Stretching zero-point energy of 1-methylpyrazole

Consider the 6 bonds to hydrogen of 1-methylpyrazole (SMILES Cn1cccn1), leaving out all other motion: 1 and 2 are C–H (1.101 Å, a = 1.94 Å⁻¹); 3 is C–H (1.098 Å, a = 1.92 Å⁻¹); 4 is C–H (1.090 Å, a = 1.9 Å⁻¹); 5 is C–H (1.087 Å, a = 1.89 Å⁻¹); 6 is C–H (1.088 Å, a = 1.9 Å⁻¹). With Δrᵢ a bond's extension and aᵢ its Morse parameter, let xᵢ = aᵢΔrᵢ ∈ ℝ, pᵢ = −i∂/∂xᵢ and yᵢ = 1 − exp(−xᵢ). Wilson's kinetic matrix and B3LYP/def2-SVP force constants, rounded and without couplings under 0.4%, give symmetric matrices g and f. In cm⁻¹, H = p·gp + y·fy, with

p·gp = 68.2(p₁² + p₂²) + 66.8p₃² + 65.5(p₄² + p₆²) + 64.8p₅² − 3.4(p₁p₂ + p₁p₃ + p₂p₃),
y·fy = 35500(y₁² + y₂²) + 37100y₃² + 40100y₄² + 41100y₅² + 40500y₆² + 490y₁y₂.

Bound its lowest eigenvalue E. All claims are about this model, not about experiment.

Bounds, including any figure marked "at least", are rounded outwards (lower ones down, upper ones up); within lower bounds, ε and d·η/2 are rounded up, and the bonds' energies down. The percentages below come from the printed numbers.

Uncoupled, each bond would be a Morse oscillator with energy √(gᵢᵢfᵢᵢ) − gᵢᵢ/4, in all 2·1538.9384 + 1557.5554 + 1604.2884 + 1615.7559 + 1612.3515 = 9467.8280. Since |2gᵢⱼpᵢpⱼ| ≤ ε(gᵢᵢpᵢ² + gⱼⱼpⱼ²) for ε = |gᵢⱼ|/√(gᵢᵢgⱼⱼ), and likewise for f, paying for the cross terms leaves the shares (0.949, 0.949, 0.948, 1, 1, 1) of the gᵢᵢ and (0.993, 0.993, 1, 1, 1, 1) of the fᵢᵢ. So E ≥ 2·1494.29 + 1516.94 + 1604.28 + 1615.75 + 1612.35 = 9337.9, and with one quantum in bond 1 the next level is at least 12229.41.

Completing a square with any vector field F(x) gives p·gp ≥ div F − F·g⁻¹F. Take F = N(y − η) for a matrix N with diagonal d, so that div F = Σdᵢ(1 − yᵢ), and put η = f⁻¹d/2. What remains is a quadratic form, and

E ≥ tr N − d·η/2 whenever f − Nᵀg⁻¹N ⪰ 0.

For N = diag(1521.6, 1521.6, 1534.2, 1620.6, 1631.9, 1628.7) that matrix has the pivots 1510, 1250, 6.80, 3.14, 2.81, 1.32, and E ≥ 9458.6 − 97.20. The choice N = √(gf) makes the matrix vanish. Its trace is half the sum of the harmonic frequencies 3050.6, 3139.6, 3180.4, 3241.3, 3257.5, 3263.9, which before their rounding is at least 9566.6769. It has d = (1555.66, 1555.66, 1574.00, 1620.66, 1631.96, 1628.73) and η = (0.0218, 0.0218, 0.0212, 0.0202, 0.0199, 0.0201), whose unrounded values give d·η/2 ≤ 99.4969.

From above, take the product of exp(−bᵢ(1 − mᵢ)xᵢ + bᵢyᵢ), with b = (22.82, 22.82, 23.57, 24.74, 25.18, 24.87) and means ⟨y⟩ = m = (0.0218, 0.0218, 0.0212, 0.0202, 0.0199, 0.0201). Its energy is 4684.531 (kinetic) + 4683.881 (variances) + 99.650 (m·fm). Ritz's method multiplies it by polynomials in y. Each distance below is to the best opposite bound, 9467.186753 or 9467.186754, relative to the anharmonic correction 99.4969.

method | bound | distance | time
N diagonal | ≥ 9361.40 | 106% | 20 ms
N on bonds that meet (12 entries) | ≥ 9467.1800 | 0.0068% | 30 ms
N full (36 entries) | ≥ 9467.1800 | 0.0068% | 8 ms
degree 0 (1 function) | ≤ 9468.07 | 0.89% | 30 ms
degree 2 (28 functions) | ≤ 9467.200 | 0.013% | 30 ms
degree 4 (210 functions) | ≤ 9467.186775 | 2.2×10⁻⁵% | 50 ms
degree 6 (924 functions) | ≤ 9467.186754 | 1.0×10⁻⁶% | 50 ms

Temple's inequality, with the variance 0.001321 at degree 6 and the next level's bound 12229.41, gives E ≥ 9467.186753. That beats the full N. So 9467.186753 ≤ E ≤ 9467.186754 for 1-methylpyrazole, and the uncoupled value is too high by at least 0.64.

Forcing some entries of N to zero, and maximizing its trace again, shows what the 5 kinds of pair with the largest |NᵢⱼNⱼᵢ| are worth; the loss is the fall in the lower bound. Couplings are relative to the geometric mean of the diagonal, and the correlation of the y's is the Ritz state's.

pairs | bonds | in g | in f | correlation | loss
(1,3) (2,3) | C–H, C–H | −0.025 | 0 | −0.013 | 55
(1,2) | C–H, C–H | −0.025 | 0.007 | −0.016 | 28
(1,4) (2,4) | C–H, C–H | 0 | 0 | 0.000 | <0.3
(1,5) (2,5) | C–H, C–H | 0 | 0 | 0.000 | <0.3
(1,6) (2,6) | C–H, C–H | 0 | 0 | 0.000 | <0.3

For other masses, recalculate the full N, and the Ritz value at degree 6 with b and m adapted to the new g. A deuteron on bond 1 makes g₁₁ = 36.75 and 9060.8932 ≤ E ≤ 9060.9010. A deuteron on bond 3 makes g₃₃ = 35.99 and 9055.8608 ≤ E ≤ 9055.8687. A deuteron on bond 4 makes g₄₄ = 35.33 and 9044.3251 ≤ E ≤ 9044.3318. A deuteron on bond 5 makes g₅₅ = 34.95 and 9041.2046 ≤ E ≤ 9041.2113. A deuteron on bond 6 makes g₆₆ = 35.33 and 9042.1838 ≤ E ≤ 9042.1905. In this model deuterium therefore prefers bond 5 (C–H), by at least 0.97 cm⁻¹.

Gaps and ratios use the printed bounds unless stated. Intermediate decimals and uncertified values are each rounded from full precision. The final lower bound is from Temple's inequality.